9 repelling beads joined by 10 springs

Classical beads a to i move in three dimensions. Each of the springs ab, ah, bc, cd, ci, de, ef, ei, fg, gh has the energy r²/2, and each of the 36 pairs of beads adds 1/r, r being their distance. Springs can cross. Enclose the lowest energy E₀.

Bounds are rounded outwards (lower ones down, upper ones up), the best c down, and energies in other dimensions up. Gaps come from the printed bounds.

For any w > 0, 1/r ≥ m(w) − wr²/2 with m = (3/2)w^(1/3), and equality at w = 1/r³. Giving each pair a weight w leaves Σ m(w) plus a quadratic form in the positions, with the matrix Ω = L − L(w), where L is the springs' graph Laplacian and L(w) that of the weights. So Ω ⪰ 0 proves E₀ ≥ Σ m(w).

Equal weights. The degrees are 2, 2, 3, 2, 3, 2, 2, 2, 2, and det(λ − L) = λ(λ − 2)²(λ³ − 7λ² + 14λ − 7)(λ³ − 9λ² + 22λ − 9). Its lowest nonzero root, 0.50914, must cover the eigenvalue 9w of L(w), so w = 0.05657 (rounded down) and E₀ ≥ 20.72.

Paths. There are 10, 11, 10, 5 pairs at graph distances D = 1, 2, 3, 4. Try w = c/D³. By Cauchy–Schwarz a pair's r² is at most D times the sum of r² along a shortest path, so it loads each spring there by c/D², shared equally among such paths. The loads, divided by c, are
bc ef: 1 + 3/4 + 4/9 + (8/3)/16 = 2.3611
ab fg: 1 + 2/4 + 4/9 + (7/3)/16 = 2.0903
ah gh: 1 + 2/4 + 3/9 + 2/16 = 1.9583
cd ci de ei: 1 + 2/4 + 2/9 + (3/2)/16 = 1.816
Loads up to 1 keep Ω ⪰ 0, so c ≈ 0.4235. The unrounded c gives m ≈ 1.1265, 0.5632, 0.3755, 0.2816 and E₀ ≥ 22.62. Testing Ω directly allows c = 0.5334, for 24.43.

Free weights. E is convex in the Gram matrix of the beads, so its minimum in 8 dimensions is easy to find, and its unrounded distances give the best w, here rounded down.
pairs | D | r | w | m
ab fg | 1 | 1.328 | 0.426 | 1.1287
ah gh | 1 | 1.297 | 0.458 | 1.1562
bc ef | 1 | 1.433 | 0.339 | 1.0459
cd ci de ei | 1 | 1.250 | 0.512 | 1.2000
ac eg | 2 | 2.569 | 0.0589 | 0.5836
ag | 2 | 2.350 | 0.077 | 0.6381
bd bi df fi | 2 | 2.458 | 0.0673 | 0.6101
bh fh | 2 | 2.396 | 0.0726 | 0.6258
ce | 2 | 1.843 | 0.159 | 0.8126
di | 2 | 1.377 | 0.383 | 1.0893
ad ai dg gi | 3 | 3.335 | 0.0269 | 0.4494
af bg | 3 | 3.015 | 0.0365 | 0.4976
be cf | 3 | 2.792 | 0.0459 | 0.5371
ch eh | 3 | 3.239 | 0.0294 | 0.4630
ae cg | 4 | 3.306 | 0.0276 | 0.4533
bf | 4 | 3.116 | 0.033 | 0.4811
dh hi | 4 | 3.658 | 0.0204 | 0.4099
Ω has the diagonal 0.862, 0.912, 1.316, 0.384, 1.316, 0.912, 0.862, 0.839, 0.384, and exact elimination finds only the positive pivots 0.862, 0.530, 0.583, 0.109, 0.130, 0.03, 0.006, 0.0006. So E₀ ≥ 25.861. Weights of 14 digits (<0.01 s) give 25.871839, and with the best of 150 descents in 3D,
25.871839 ≤ E₀ ≤ 25.871840.

Relative to the upper bound, the gap is 20% with equal weights, 13% with paths, 5.6% with the best c and under 0.0001% with free weights. The relaxed optimum spans 3 dimensions (numerically), with Σx² = 15.8, 9.32, 0.948 along its principal axes. The best energies found in 1D (34.9301) and in 2D (26.1940) obey the same bound.